A particle in a wavy disc with the harmonics 1, 4 and 5

A hard wall follows (1.25ρ cos t, ρ sin t), with ρ = 1 + 0.2 cos t + 0.05 cos 4t − 0.05 cos 5t. Bound the lowest eigenvalue λ of the continuum −∇² inside.

Bounds, including those on the sums u and v, are rounded outwards (lower ones down, upper ones up). Percentages come from the printed bounds.

The area is 1.278125π, so Faber–Krahn gives λ ≥ 4.524. In polar coordinates, these two sums solve −∇²ψ = k²ψ exactly, for k = 2.13 and 2.21:

u = J₀(2.13r) + 0.44 J₁(2.13r) cos θ + 0.29 J₂(2.13r) cos 2θ + 0.21 J₃(2.13r) cos 3θ + 1.3 J₄(2.13r) cos 4θ − 5.2 J₅(2.13r) cos 5θ + 5.9 J₆(2.13r) cos 6θ
v = J₀(2.21r) + 0.55 J₁(2.21r) cos θ + 0.3 J₂(2.21r) cos 2θ + 0.15 J₃(2.21r) cos 3θ + 1.3 J₄(2.21r) cos 4θ − 4.6 J₅(2.21r) cos 5θ + 4.7 J₆(2.21r) cos 6θ

Along the part of the wall that symmetry doesn't repeat, with each term rounded to three decimals and left out if that gives zero:

t | r, θ | u on the wall | v on the wall
0° | 1.500, 0.0° | −0.319 + 0.116 + 0.140 + 0.072 + 0.207 − 0.291 + 0.094 = 0.019 | −0.348 + 0.118 + 0.143 + 0.054 + 0.229 − 0.298 + 0.090 = −0.012
15° | 1.488, 12.1° | −0.312 + 0.118 + 0.128 + 0.057 + 0.134 − 0.139 + 0.027 = 0.013 | −0.342 + 0.121 + 0.131 + 0.043 + 0.149 − 0.142 + 0.026 = −0.014
30° | 1.421, 24.8° | −0.269 + 0.131 + 0.091 + 0.018 − 0.028 + 0.130 − 0.060 = 0.013 | −0.304 + 0.142 + 0.094 + 0.013 − 0.031 + 0.134 − 0.058 = −0.010
45° | 1.275, 38.7° | −0.150 + 0.150 + 0.030 − 0.024 − 0.114 + 0.142 − 0.024 = 0.010 | −0.193 + 0.173 + 0.032 − 0.018 − 0.128 + 0.148 − 0.024 = −0.010
60° | 1.121, 54.2° | 0.008 + 0.135 − 0.039 − 0.039 − 0.066 − 0.001 + 0.016 = 0.014 | −0.038 + 0.162 − 0.042 − 0.030 − 0.075 − 0.001 + 0.016 = −0.008
75° | 1.048, 71.5° | 0.093 + 0.077 − 0.093 − 0.029 + 0.018 − 0.061 + 0.005 = 0.010 | 0.047 + 0.094 − 0.100 − 0.023 + 0.020 − 0.063 + 0.005 = −0.020
90° | 1.050, 90.0° | 0.090 − 0.117 + 0.066 − 0.013 = 0.026 | 0.045 − 0.125 + 0.075 − 0.013 = −0.018
105° | 1.041, 108.5° | 0.101 − 0.077 − 0.092 + 0.029 + 0.017 + 0.059 + 0.005 = 0.042 | 0.056 − 0.094 − 0.099 + 0.022 + 0.020 + 0.062 + 0.004 = −0.029
120° | 0.961, 125.8° | 0.197 − 0.148 − 0.033 + 0.027 − 0.039 + 0.001 + 0.007 = 0.012 | 0.153 − 0.182 − 0.036 + 0.021 − 0.044 + 0.001 + 0.007 = −0.080
135° | 0.875, 141.3° | 0.303 − 0.200 + 0.020 + 0.010 − 0.031 − 0.026 − 0.003 = 0.073 | 0.262 − 0.249 + 0.022 + 0.008 − 0.035 − 0.027 − 0.003 = −0.022
150° | 0.904, 155.2° | 0.266 − 0.232 + 0.063 − 0.007 − 0.006 − 0.017 − 0.005 = 0.062 | 0.225 − 0.288 + 0.069 − 0.005 − 0.007 − 0.018 − 0.005 = −0.029
165° | 1.043, 167.9° | 0.098 − 0.238 + 0.106 − 0.028 + 0.043 + 0.029 + 0.004 = 0.014 | 0.053 − 0.290 + 0.114 − 0.022 + 0.048 + 0.031 + 0.004 = −0.062
180° | 1.125, 180.0° | 0.004 − 0.229 + 0.125 − 0.041 + 0.083 + 0.084 + 0.020 = 0.046 | −0.042 − 0.275 + 0.133 − 0.032 + 0.094 + 0.088 + 0.019 = −0.015

A fine grid with a bound on the second derivative proves u ≥ 0.0089 and v ≤ −0.0078 on the whole wall. As v(0) = 1, a nodal domain of v lies inside, so λ ≤ 2.21² = 4.8841. If u were negative somewhere inside, that nodal domain would have the level 2.13², and so by Faber–Krahn an area of at least 1.274π. For r ≤ 0.1, |Jₘ(x)| ≤ (x/2)ᵐ/m! gives u ≥ J₀(0.213) − 0.049 > 0. The remaining area 1.268125π is too small. So u is positive, and by Barta λ ≥ 2.13² = 4.5369. Linear programs for the coefficients, which must leave a margin for the gaps in the grid, give:

highest order | lower | upper | gap/upper | time
0 | 2.57 | 7.68 | 67% | 0.2 s
1 | 3.29 | 5.81 | 43% | 0.3 s
2 | 4.07 | 5.37 | 24% | 0.4 s
4 | 4.18 | 5.10 | 18% | 0.5 s
7 | 4.61 | 4.82 | 4.4% | 0.8 s
11 | 4.666 | 4.764 | 2.1% | 1.3 s
17 | 4.687 | 4.745 | 1.2% | 1.8 s

The best lower bound, 4.687, beats Faber–Krahn by 3.6%.